Band bottom of a rectangular array of quantum dots with plane group p2mg

A particle in the infinite continuum has H = −∇²/(4π²) + V. The cell is spanned by perpendicular vectors of lengths 1 and 1.25. With centres in fractional coordinates, V = −15 in discs of radius 0.14 centred at (1/4, 1/4) and (3/4, 3/4); V = −8 in discs of radius 0.11 centred at (0, 1/2) and (1/2, 1/2); and V = 0 elsewhere. Bound its least energy E₀.

Bounds are rounded outwards (lower ones down, upper ones up), and each term in a sum's upper bound is rounded up. Percentage widths come from the printed numbers.

The discs fill f = 2×π×0.14²/1.25 ≈ 0.09852 and 2×π×0.11²/1.25 ≈ 0.06082 of the cell. So ⟨V⟩ ≈ −1.9644, its variance is σ² ≈ 22.20, and −15 ≤ E₀ ≤ −1.96. Wave vectors are listed in the reciprocal basis, so exp(2πi G·r) is periodic for integers G = (h, j), and |G|² = h² + 0.64j². The ground state is periodic, and every wave but the constant has kinetic energy t = |G|² ≥ 0.64. Temple's bound fails, since 0.64 − 15 doesn't exceed ⟨V⟩. Capping all those t at 0.64 lowers H to 0.64 + V minus 0.64 times the projector on the constant. So E is a lower bound if 0.64 + V − E is positive, with harmonic mean at least 0.64. At E = −14.43 that mean is 1/(0.09852/0.07 + 0.06082/7.07 + 0.84066/15.07) ≈ 0.679.

The Fourier coefficients are V(G) = Σ V f F S, where F = 2J₁(x)/x at x = 2π|G| × radius, and S is the mean of exp(−2πi G·r) over the centres. Let w sum |V(G)|² over a set of equivalent G, so that by Parseval the w total σ². Among the first shells, it vanishes for (1, 0) and (1, 2). Off the constant, H ≥ t − 15, so by the Schur complement any E below −14.36 with Σ w/(t − 15 − E) ≤ ⟨V⟩ − E is a lower bound. Try E = −14.48, with F and w calculated from unrounded values:

G | count | t | x | F | S | w | w/(t − 0.52) ≤
(0, 1) | 2 | 0.64 | 0.70, 0.55 | 0.939, 0.962 | 0, −1 | 0.4384 | 3.654
(1, 1) | 4 | 1.64 | 1.13, 0.89 | 0.850, 0.905 | −1, 0 | 6.305 | 5.630
(0, 2) | 2 | 2.56 | 1.41, 1.11 | 0.772, 0.855 | −1, 1 | 1.051 | 0.516
(2, 0) | 2 | 4 | 1.76, 1.38 | 0.660, 0.779 | −1, 1 | 0.710 | 0.205
(2, 1) | 4 | 4.64 | 1.89, 1.49 | 0.614, 0.747 | 0, −1 | 0.529 | 0.129
(0, 3) | 2 | 5.76 | 2.11, 1.66 | 0.537, 0.693 | 0, −1 | 0.228 | 0.044

The remaining 12.94, or 58% of σ², has t ≥ 6.56 and adds at most 2.143. The total, 12.321, is under ⟨V⟩ − E ≥ 12.515, so E₀ ≥ −14.48, which is worse than −14.43.

Now keep all waves below t = Λ, and write [g] for a function's matrix in them. Schur's bound subtracts ([V²] − [V]²)/(Λ − 15 − E) from [V]. Capping the kinetic energy at Λ replaces [V] by [1/(Λ + V − E)]⁻¹ − Λ + E, since a positive g is at least [1/g]⁻¹. Either way, E is a lower bound if t plus that matrix has no eigenvalue below E.

waves | Λ | Ritz (upper) | Schur | capped | width/(⟨V⟩ − E₀) | time
1 | 0.640 | −1.96 | −15.95 | −14.43 | 144% | 5 ms
9 | 2.56 | −4.90 | −16.81 | −13.08 | 94% | 8 ms
23 | 6.56 | −8.87 | −15.08 | −11.67 | 32% | 10 ms
71 | 18.6 | −10.52 | −11.20 | −10.91 | 4.5% | 19 ms
199 | 51.6 | −10.618 | −10.730 | −10.710 | 1.1% | 73 ms
603 | 153 | −10.643 | −10.664 | −10.663 | 0.23% | 0.8 s

So −10.663 ≤ E₀ ≤ −10.643. The table's percentages take ⟨V⟩ − E₀ as 8.6786. From 71 waves on, the width falls about as Λ^−1.4. The Ritz state has kinetic energy 3.2, and 92% and 0.0052% of its weight in the two sets of discs, which fill 9.9% and 6.1%.

Second-order perturbation theory has Σw/t ≈ 0.685 + 3.845 + 0.411 + 0.178 + 0.114 + 0.040, plus at most 1.973. Its energy, in [−9.22, −7.23], is provably too high.

At other strengths:

V scaled by | ⟨V⟩ | capped, one wave | E₀ from 199 waves
−1 | 1.96 | 0.09 | [0.396, 0.403]
0.25 | −0.49 | −3.19 | [−1.245, −1.236]
1 | −1.96 | −14.43 | [−10.710, −10.618]
4 | −7.86 | −59.43 | [−54.60, −54.13]